Testing seven moments of three qubits

X, Y, Z are Pauli matrices. Does any state have these means?
  (a) ⟨X₁⟩ = 0, ⟨X₂⟩ = −0.4, ⟨Z₃⟩ = 0, ⟨X₂Z₃⟩ = 0.2, ⟨Y₁Y₃⟩ = 0.2, ⟨Z₁X₃⟩ = −1, ⟨Y₁X₂Y₃⟩ = −0.4
  (b) ⟨X₁⟩ = 0.1, ⟨X₂⟩ = 0.5, ⟨Z₃⟩ = −0.4, ⟨X₂Z₃⟩ = 0, ⟨Y₁Y₃⟩ = −0.9, ⟨Z₁X₃⟩ = 0.5, ⟨Y₁X₂Y₃⟩ = −0.3
  (c) ⟨X₁⟩ = −0.2, ⟨X₂⟩ = 0, ⟨Z₃⟩ = 0.6, ⟨X₂Z₃⟩ = 0, ⟨Y₁Y₃⟩ = 0.4, ⟨Z₁X₃⟩ = 0.4, ⟨Y₁X₂Y₃⟩ = −0.4
  (d) ⟨X₁⟩ = −0.4, ⟨X₂⟩ = 0.3, ⟨Z₃⟩ = −0.6, ⟨X₂Z₃⟩ = 0.4, ⟨Y₁Y₃⟩ = −0.2, ⟨Z₁X₃⟩ = −0.6, ⟨Y₁X₂Y₃⟩ = −0.1

(a) For A = x₁ + x₂·Z₁X₃ + x₃·iY₁X₃ + x₄·Z₃ + x₅·X₂Z₃ with real x, every state has ⟨A†A⟩ = xᵀMx ≥ 0. Here Mᵢⱼ is the real part of ⟨Oᵢ†Oⱼ⟩, for the operators O in A:
  M₁₁ = 1; M₁₂ = ⟨Z₁X₃⟩; M₁₃ = 0; M₁₄ = ⟨Z₃⟩; M₁₅ = ⟨X₂Z₃⟩
  M₂₂ = 1; M₂₃ = ⟨X₁⟩; M₂₄ = 0; M₂₅ = 0
  M₃₃ = 1; M₃₄ = −⟨Y₁Y₃⟩; M₃₅ = −⟨Y₁X₂Y₃⟩
  M₄₄ = 1; M₄₅ = ⟨X₂⟩
  M₅₅ = 1
With the given numbers, M = [[1, −1, 0, 0, 0.2], [−1, 1, 0, 0, 0], [0, 0, 1, −0.2, 0.4], [0, 0, −0.2, 1, −0.4], [0.2, 0, 0.4, −0.4, 1]]. No principal 2 × 2 minor is negative. Completing squares,
  5xᵀMx = 5(−x₁ + x₂)² + (1/5)(5x₃ − x₄ + 2x₅)² + (8/15)(3x₄ − x₅)² + (1/33)(3x₁ + 11x₅)² − (3/11)x₁².

The squared forms are independent, so a negative coefficient makes xᵀMx negative for some x, and no state has these means. For example, A = 3 + 3Z₁X₃ − X₂Z₃ demands 19 + 18⟨Z₁X₃⟩ − 6⟨X₂Z₃⟩ ≥ 0, but 19 + 18·(−1) − 6·0.2 = −0.2.

(b) With the given numbers, M = [[1, 0.5, 0, −0.4, 0], [0.5, 1, 0.1, 0, 0], [0, 0.1, 1, 0.9, 0.3], [−0.4, 0, 0.9, 1, 0.5], [0, 0, 0.3, 0.5, 1]]. Completing squares,
  10xᵀMx = (1/10)(10x₁ + 5x₂ − 4x₄)² + (1/10)(3x₃ + 5x₄ + 10x₅)² + (1/30)(15x₂ + 2x₃ + 4x₄)² + (7/690)(31x₃ + 23x₄)² − (18/23)x₃².

No state has these means: A = 2 − Z₁X₃ − 3iY₁X₃ + 4Z₃ − X₂Z₃ demands 31 − 4⟨Z₁X₃⟩ + 16⟨Z₃⟩ − 4⟨X₂Z₃⟩ + 6⟨X₁⟩ + 24⟨Y₁Y₃⟩ − 6⟨Y₁X₂Y₃⟩ − 8⟨X₂⟩ ≥ 0, but 31 − 4·0.5 + 16·(−0.4) + 6·0.1 + 24·(−0.9) − 6·(−0.3) − 8·0.5 = −0.6.

(c) With the given numbers, M = [[1, 0.4, 0, 0.6, 0], [0.4, 1, −0.2, 0, 0], [0, −0.2, 1, −0.4, 0.4], [0.6, 0, −0.4, 1, 0], [0, 0, 0.4, 0, 1]]. Completing squares,
  5xᵀMx = (1/5)(2x₃ + 5x₅)² + (1/5)(5x₁ + 2x₂ + 3x₄)² + (1/20)(−3x₂ − 5x₃ + 8x₄)² + (1/60)(15x₂ − 7x₃)² + (32/15)x₃².

No square has a negative coefficient, which proves nothing by itself. But the means are those of |↑↑↓⟩ − 2|↑↓↑⟩ + 2|↓↑↑⟩ − |↓↑↓⟩ (with Z = 1 on ↑), of squared norm 10.

(d) With the given numbers, M = [[1, −0.6, 0, −0.6, 0.4], [−0.6, 1, −0.4, 0, 0], [0, −0.4, 1, 0.2, 0.1], [−0.6, 0, 0.2, 1, 0.3], [0.4, 0, 0.1, 0.3, 1]]. Completing squares,
  10xᵀMx = (2/5)(−3x₁ + 5x₂ − 2x₃)² + (1/10)(−6x₁ + 2x₃ + 10x₄ + 3x₅)² + (1/70)(14x₁ − 6x₃ + 29x₅)² + (1/9170)(262x₃ + 101x₅)² − (1055/262)x₅².

No state has these means: A = 3 + 2Z₁X₃ + 2Z₃ − 2X₂Z₃ demands 21 + 12⟨Z₁X₃⟩ + 12⟨Z₃⟩ − 12⟨X₂Z₃⟩ − 8⟨X₂⟩ ≥ 0, but 21 + 12·(−0.6) + 12·(−0.6) − 12·0.4 − 8·0.3 = −0.6.